The shared proton in the enethiol of dithiomalonaldehyde

In the enethiol of dithiomalonaldehyde (SMILES S=C/C=C\S), let x be the part of the nuclei's displacement that changes sign when the proton moves from one S to the other, and y the accompanying part that does not, in mass-weighted units of 0.395 and 0.767 √u Å. In cm⁻¹, on the whole plane,

H = −108 ∂²/∂x² − 28.6 ∂²/∂y² + V(x) + 1650(y − x²)², V = −1267.7x² + 584.5x⁴.

The surface was fitted to MP2/def2-TZVP energies near the valley, for |x| ≤ 1.25 (rms error 70 cm⁻¹); the rounded numbers define H. With other modes frozen and an approximate barrier, its splittings can be far from the molecule's. Bound the lowest levels that are even and odd in x, E₀ and E₁, and δ = E₁ − E₀. All claims are about this model, not about experiment.

Bounds, including intermediate ones, derived ones and any figure marked "at least", are rounded outwards (lower ones down, upper ones up). Percentages and values of δ come from the printed numbers.

The valley y = x² has minima of −687.4 at x = ±1.041. At each x, the motion in y is an oscillator with ground energy √(28.6·1650) ≥ 217.232. Replacing it by that number lowers H (Brattsev and Epstein's form of the Born–Oppenheimer bound). The remaining −108 d²/dx² + V has certified levels above −275.997 and −172.375, so E₀ and E₁ are at least −58.765 and 44.857.

The same oscillator state, f(x)exp(−a(y − x²)²/2) with a = √(1650/28.6), gives Born and Huang's upper bounds. Its dependence on x adds 2·108·ax² ≤ 1640.7x² to V, and the levels are at most 488.167 and 1116.903. Holding the Gaussian at y = 0.29 instead turns V into 138.765 − 2224.7x² + 2234.5x⁴, and gives 246.462 and 580.978.

For a convergent lower bound, set aside 0.2 of the spring as a fixed oscillator:

1650(y − x²)² = 330(y − 0.29)² + 1320S² − (330/0.8)(x² − 0.29)², S = y − 0.29 − (x² − 0.29)/0.8.

V plus the negative term is about −8951.171 + 1448.35x² + 172(x² − 7.2)². So H is two oscillators, with quanta 791.00 and 194.30, plus squares. Bazley and Fox's S² ≥ SPS, with P the projector on products of N states in x, of one parity, and L in y, and the like for the other square, leaves a finite matrix. The upper ends are Ritz values in (N + 1) × (L + 1) states. Past 8 × 6, each row is the tightest on E₀ of three sizes tried.

N × L | E₀ | E₁ | δ | time
3 × 2 | [−3360, 203] | [−2592, 400] | [−2795, 3760] | 20 ms
4 × 3 | [−1644, 196] | [−932, 373] | [−1128, 2017] | 20 ms
6 × 4 | [−235, 192] | [−234, 367] | [−426, 602] | 30 ms
8 × 6 | [170, 191] | [171, 366] | [−20, 196] | 40 ms
11 × 8 | [190.193, 190.267] | [364.902, 364.940] | [174.63, 174.75] | 70 ms
11 × 14 | [190.2471, 190.2497] | [364.9265, 364.9343] | [174.676, 174.688] | 100 ms
15 × 19 | [190.249142, 190.249190] | [364.93278, 364.93292] | [174.68359, 174.68378] | 500 ms

This passes the adiabatic lower bound at 8 × 6. Relative to the zero-point energy 878, that bound is off by 28%, Born and Huang's by 34% and the fixed Gaussian's by 6.4%. For this model of the enethiol of dithiomalonaldehyde, the best bounds above give 174.68359 ≤ δ ≤ 174.68378. Differences of one-sided bounds are not bounds: the valley alone gives δ ≈ 103.622 (too low), Born and Huang's state gives δ ≈ 628.736 (too high) and the fixed Gaussian gives δ ≈ 334.516 (too high). E₀ lies below the saddle's energy plus the zero-point energy in y, by at least 26.

Gaps and ratios use the printed bounds unless stated. Intermediate decimals and uncertified values are each rounded from full precision.